The best shape of cluster for the t–J model on the honeycomb lattice at n = 3/4

Spin-½ electrons move on an infinite two-dimensional lattice with sites A and B in each cell, and the operators c are projected so that no site is doubly occupied. Each cell's bonds, with the far end's cell offset in brackets, are A–B, B–A(1,0), B–A(0,1). Each site has three bonds.

  H = Σ_bonds [−t T_ij + J(S_i·S_j − (1/4) n_i n_j)],

with T_ij = Σ_σ (c†_iσ c_jσ + h.c.), n_i = n_i↑ + n_i↓ and S_i the spin at i. Here t = 1 and J = 1. There are n = 3/4 electrons per site, or 3/2 per cell, and e is the ground-state energy per site.

Which of these clusters of eight sites gives the highest lower bound on e? Sites are named by position, so B10 is site B of cell (1,0).
  (a) A02 B02 A03 B11 A12 B20 A21 B21
  (b) A01 B01 A02 B10 A11 A20 B20 A21
  (c) A01 B01 A02 B02 A03 B10 A11 B11
  (d) A01 B01 A02 B02 A10 B10 A11 B11
  (e) A01 B01 A02 A10 B10 A11 B11 A12
  (f) A01 B01 A02 A10 B10 A11 B11 A20
  (g) A00 B00 A01 B01 A02 A10 B10 A11
  (h) A00 B00 A01 B01 A10 B10 A11 B11
  (i) A01 B01 A02 B02 B10 A11 B11 A12

Bounds are rounded outwards (lower ones down, upper ones up). Gaps come from the printed numbers.

Averaging a ground state over the lattice's symmetries keeps its energy and gives equivalent terms equal means. All sites are equivalent. So if a cluster operator h has the same total coefficient, for each type of term, as one cell of H − μ Σ n_i, then 2e − 1.5μ = ⟨h⟩, which is at least the lowest level λ of h over all sectors of particle number and Sᶻ. Each bound has its own best μ, and a cluster's means refer to a mixture of the lowest states of h with the right density. A cell has three bonds, so with the sites numbered as listed, equal weights are:
cluster | bonds | shape | weight of a bond | of a site
(a) | 12 23 25 45 47 67 78 | tree | 3/7 | 1/4
(b) | 12 23 25 45 46 67 78 | tree | 3/7 | 1/4
(c) | 12 23 27 34 45 67 78 | tree | 3/7 | 1/4
(d) | 12 23 27 34 56 67 78 | tree | 3/7 | 1/4
(e) | 12 23 26 45 56 67 78 | tree | 3/7 | 1/4
(f) | 12 23 26 45 56 58 67 | tree | 3/7 | 1/4
(g) | 12 23 26 34 45 48 67 78 | 6-ring, two dangling sites | 3/8 | 1/4
(h) | 12 23 25 34 47 56 67 78 | 6-ring, two dangling sites | 3/8 | 1/4
(i) | 12 23 26 34 48 56 67 78 | 6-ring, two dangling sites | 3/8 | 1/4

Upper bounds come from trial states. Uncorrelated sites, filled at random, have energy −27/128. A Fermi sea with one fixed spin direction on each site in a doubled cell (a net spin of 0.12 per site, densities that differ by up to 0.61 on equivalent sites) gives e ≤ −0.7176. Separate strips holding 11/12 of the bonds, in matrix-product states of bond dimension 120, give e ≤ −0.9456. A gap is the distance from a lower bound to −0.9456, relative to the energy −27/128 + 0.9456 ≈ 0.7347 gained over the uncorrelated sites.

Each bound is at its best μ. N lists the particle numbers in one optimal mixture, with uncertified probabilities.
cluster | equal weights | optimized weights | gap | N | seconds
(a) | −1.2249 | −1.1665 | 30% | 6 | 0.5
(b) | −1.2619 | −1.1831 | 32% | 5 (0.06), 6 (0.88), 7 (0.06) | 1
(c) | −1.2531 | −1.1518 | 28% | 5 (0.05), 6 (0.90), 7 (0.05) | 1
(d) | −1.2181 | −1.1495 | 28% | 4 (0.01), 6 (0.98), 7 (0.01) | 1
(e) | −1.2547 | −1.1487 | 28% | 6 | 0.7
(f) | −1.2202 | −1.1328 | 25% | 6 | 0.7
(g) | −1.1945 | −1.1469 | 27% | 6 | 0.8
(h) | −1.1742 | −1.1348 | 26% | 6 | 0.5
(i) | −1.1971 | −1.1450 | 27% | 6 | 0.7

Cluster (f) is best after optimization, while with equal weights (h) is best. More bonds do not settle it: (g) has 8, against 7 in (f). Reweighting helps (e) most, by 0.1060.

The weights of (b), at μ = 0.46, round to
  h = −1.49(T_12 + T_23)/2 − 0.94 T_25 − 0.34 T_45 − 0.15 T_46 − 0.06 T_67 − 0.02 T_78 + 1.63(S_1·S_2 + S_2·S_3)/2 + 1.05 S_2·S_5 + 0.22 S_4·S_5 + 0.05 S_4·S_6 + 0.05 S_6·S_7 − 0.44(n_1 n_2 + n_2 n_3)/2 − 0.02 n_2 n_5 − 0.11 n_4 n_5 − 0.09 n_4 n_6 − 0.05 n_6 n_7 − 0.04 n_7 n_8 − 0.22(n_1 + n_3)/2 − 0.4 n_2 − 0.02 n_4 − 0.36 n_5 + 0.01 n_6 + 0.04 n_7 + 0.03 n_8.
With 0, 1, 2, … electrons the lowest levels are about 0.00, −1.75, −2.68, −2.94, −3.046, −3.057, −3.059, −3.059, −2.93. The proved minimum gives e ≥ [−3.0595 + 0.46 × 1.5]/2 ≥ −1.1848. A separate certificate, not shown, has less rounded coefficients, and its own minimum over all particle numbers gives −1.1831.

The weights of (h), at μ = 0.21, round to
  h = −0.37(T_12 + T_78)/2 − 1.88(T_23 + T_25 + T_47 + T_67)/4 − 0.75(T_34 + T_56)/2 + 0.41(S_1·S_2 + S_7·S_8)/2 + 1.87(S_2·S_3 + S_2·S_5 + S_4·S_7 + S_6·S_7)/4 + 0.72(S_3·S_4 + S_5·S_6)/2 − 0.12(n_1 n_2 + n_7 n_8)/2 − 0.46(n_2 n_3 + n_2 n_5 + n_4 n_7 + n_6 n_7)/4 − 0.17(n_3 n_4 + n_5 n_6)/2 + 0.02(n_1 + n_8)/2 − 0.15(n_2 + n_7)/2 − 0.29(n_3 + n_4 + n_5 + n_6)/4.
The levels are about 0.00, −0.96, −1.79, −2.19, −2.46, −2.577, −2.586, −2.548, −2.44. The proved minimum gives e ≥ [−2.5863 + 0.21 × 1.5]/2 ≥ −1.1357. A separate certificate with less rounded coefficients gives −1.1348.

For (f), at μ = 0.36, h is the sum over rows of the coefficient times the average of the operators.
operators | equal share | mean at equal shares (uncertified) | optimized coefficient, rounded
T_ij, total −3:
  T_12, T_23, T_45, T_58 | 4/7 | 0.62 | −1.16
  T_26, T_56 | 2/7 | 0.25 | −1.51
  T_67 | 1/7 | 0.10 | −0.33
S_i·S_j, total 3:
  S_1·S_2, S_2·S_3, S_4·S_5, S_5·S_8 | 4/7 | −0.22 | 1.23
  S_2·S_6, S_5·S_6 | 2/7 | −0.10 | 1.44
  S_6·S_7 | 1/7 | −0.63 | 0.33
n_i n_j, total −0.75:
  n_1 n_2, n_2 n_3, n_4 n_5, n_5 n_8 | 4/7 | 0.37 | −0.71
  n_2 n_6, n_5 n_6 | 2/7 | 0.60 | −0.05
  n_6 n_7 | 1/7 | 0.88 | 0.01
n_i, total −0.72:
  n_1, n_3, n_4, n_8 | 1/2 | 0.69 | 0.19
  n_2, n_5 | 1/4 | 0.68 | −0.25
  n_6 | 1/8 | 0.91 | −0.58
  n_7 | 1/8 | 0.97 | −0.08
The levels are about 0.00, −1.53, −2.27, −2.52, −2.71, −2.795, −2.806, −2.799, −2.67. The proved minimum gives e ≥ [−2.8065 + 0.36 × 1.5]/2 ≥ −1.1333. A separate certificate with less rounded coefficients gives −1.1328. Equal weights let ⟨S_2·S_6⟩ exceed ⟨S_6·S_7⟩ by 0.53, and the optimum brings both to about −0.21.

The gap 0.1872 of (f) splits among the terms of H by the difference of their uncertified means:
term | coefficient per site | mean in the bound | in the best trial state | part of the gap
T_ij | −1.5 | 0.4190 | 0.3344 | 0.127
S_i·S_j | 1.5 | −0.2059 | −0.1626 | 0.065
n_i n_j | −0.375 | 0.5212 | 0.5338 | −0.005

Two shapes can share H, each adding its own λ. Pairing (f) with (a), (b), (c), (d), (e), (g), (h) or (i) gains nothing at this precision.

Result: −1.1328 ≤ e ≤ −0.9456, a gap of 25%. The lower bound comes from the separate certificate for cluster (f). The best mean-field energy found, −0.7176, is too high by 0.2280 to 0.4152.

With J tripled, the optimized bounds become (a) −2.3112, (b) −2.3215, (c) −2.2589, (d) −2.2560, (e) −2.2431, (f) −2.2248, (g) −2.2448, (h) −2.2691 and (i) −2.2472, so the lead is unchanged.